Temple's bound with a proved gap for a 12-site piece of the triangular lattice in the Hubbard model

The sites, with one orbital each, lie on a triangular grid:

   1   2   3   4
 5   6   7   8   9
      10  11
        12

The 22 nearest-neighbour bonds are 1–2–3–4, 5–6–7–8–9, 10–11–12, 1–5, 1–6, 2–6, 2–7, 3–7, 3–8, 4–8, 4–9, 6–10, 7–10, 7–11, 8–11 and 10–12. The Hamiltonian is H = −t Σ hᵢⱼ + U Σ nᵢ↑nᵢ↓, where hᵢⱼ = Σσ (c†ᵢσ cⱼσ + h.c.) hops along a bond. Here t = 1 and U = 6, so energies are in units of t.

With five electrons and total spin 1/2, this finite lattice model has 8,580 multiplets, with energies E₀ ≤ E₁ ≤ …. We bound E₀ from both sides, using only products of the Hamiltonian with vectors.

Bounds are rounded outwards: lower ones (including Temple's ρ) down, and upper ones (the mean energies) up. Differences and percentages come from the printed numbers.

Temple's inequality says that a state with mean energy m and variance σ² gives E₀ ≥ m − σ²/(ρ − m), provided that m < ρ ≤ E₁. It follows from ⟨(H − E₀)(H − ρ)⟩ ≥ 0. A Ritz value for E₁ is an upper bound, so it can't serve as ρ. But the repulsion is positive, so no level Eⱼ falls as U grows, and at U = 0 all are known. The one-electron levels are −4.1334, −2.5133, −2, −0.8560, 0.1436, 0.2365, 0.4789, 1.1857, 1.5944, 1.6601, 2 and 2.2036. Listing their occupations from the lowest up, the free doublets begin:

level | occupations | energy
E₀ | 221 | −15.2934
E₁ | 212 | −14.7801
E₂ | 2201 | −14.1494
E₃–E₄ | 2111 | −13.6361
E₅ | 122 | −13.1600

The free E₁ gives ρ = −14.781, but at U = 6 the best trial state has m = −13.410848, which is above it. So start from E₅ ≥ −13.161 and raise U in steps, with the start and the steps planned from the numerical low spectrum up to the final U. Eⱼ ≥ x means that at most j levels lie below x, so finding i of them in a window under x leaves at most j − i below the window, there and at all larger U. Residuals verify each value to 10⁻⁴ (0.3 s in all, without the planning).

U | known | eigenvalues found below that | conclusion
0.95 | E₅ ≥ −13.161 | −13.1644, −13.2214 | E₃ ≥ −13.222
2 | E₃ ≥ −13.222 | −13.2432 | E₂ ≥ −13.244
4.3 | E₂ ≥ −13.244 | −13.2524 | E₁ ≥ −13.253

So ρ = −13.253 is valid at U = 6, whereas such a chain from E₂ or E₃ is estimated to end near −14.15 or −13.68. The trial states are Lanczos vectors grown from the free ground doublet, which has Σ⟨nᵢ↑nᵢ↓⟩ = 2×0.0492 + 2×0.0367 + 2×0.0186 + 2×0.0915 + 0.0526 + 2×0.0349 + 0.0051 = 0.5195, and so m ≈ −15.2934 + 6×0.5195. The tridiagonal matrix begins with −12.18, −1.23, 5.95, −1.03, 0.75 on its diagonal and 3.64, 4.34, 7.51, 5.89 beside it. Lehmann's bound is Temple's for the vector of the same Krylov space that makes it highest. Widths are shares of the 1.23 that m gains in all.

Lanczos steps | m ≥ E₀ | σ² | ρ − m | Temple | width | Lehmann | width
0 | −12.176 | 13.2 | −1.077 | no bound | – | no bound | –
1 | −13.27643 | 1.574 | 0.02343 | −80.5 | 5465% | −79.4 | 5376%
2 | −13.3638 | 0.2724 | 0.1108 | −15.83 | 201% | −15.48 | 172%
3 | −13.393 | 0.109 | 0.140 | −14.18 | 64% | −13.94 | 44%
4 | −13.4036 | 0.0461 | 0.1506 | −13.71 | 25% | −13.60 | 16%
6 | −13.409 | 0.00980 | 0.156 | −13.472 | 5.1% | −13.442 | 2.7%
8 | −13.4104 | 0.00196 | 0.1574 | −13.423 | 1.0% | −13.4170 | 0.54%
10 | −13.41073 | 0.000596 | 0.15773 | −13.4146 | 0.31% | −13.4125 | 0.14%
12 | −13.41082 | 0.000161 | 0.15782 | −13.4119 | 0.088% | −13.41130 | 0.039%
15 | −13.410848 | 0.000011 | 0.157848 | −13.410918 | 0.0057% | −13.410891 | 0.0035%

Taking E₀ ≈ −13.410848, after four steps the upper bound is off by 0.0072 and Temple's by 0.30. The inequality allows the admixed states to sit at ρ, 0.158 above E₀, while their typical excitation energy σ²/(m − E₀) is 0.0461/0.0072 ≈ 6.4. The numerical E₁ ≈ −12.916 in place of ρ would narrow Temple's last bracket by a factor of 3.13. Temple's last bound is −13.410918, and Lehmann's best gives −13.410891 ≤ E₀ ≤ −13.410848. This doublet is nondegenerate, with the next at least 0.157848 higher.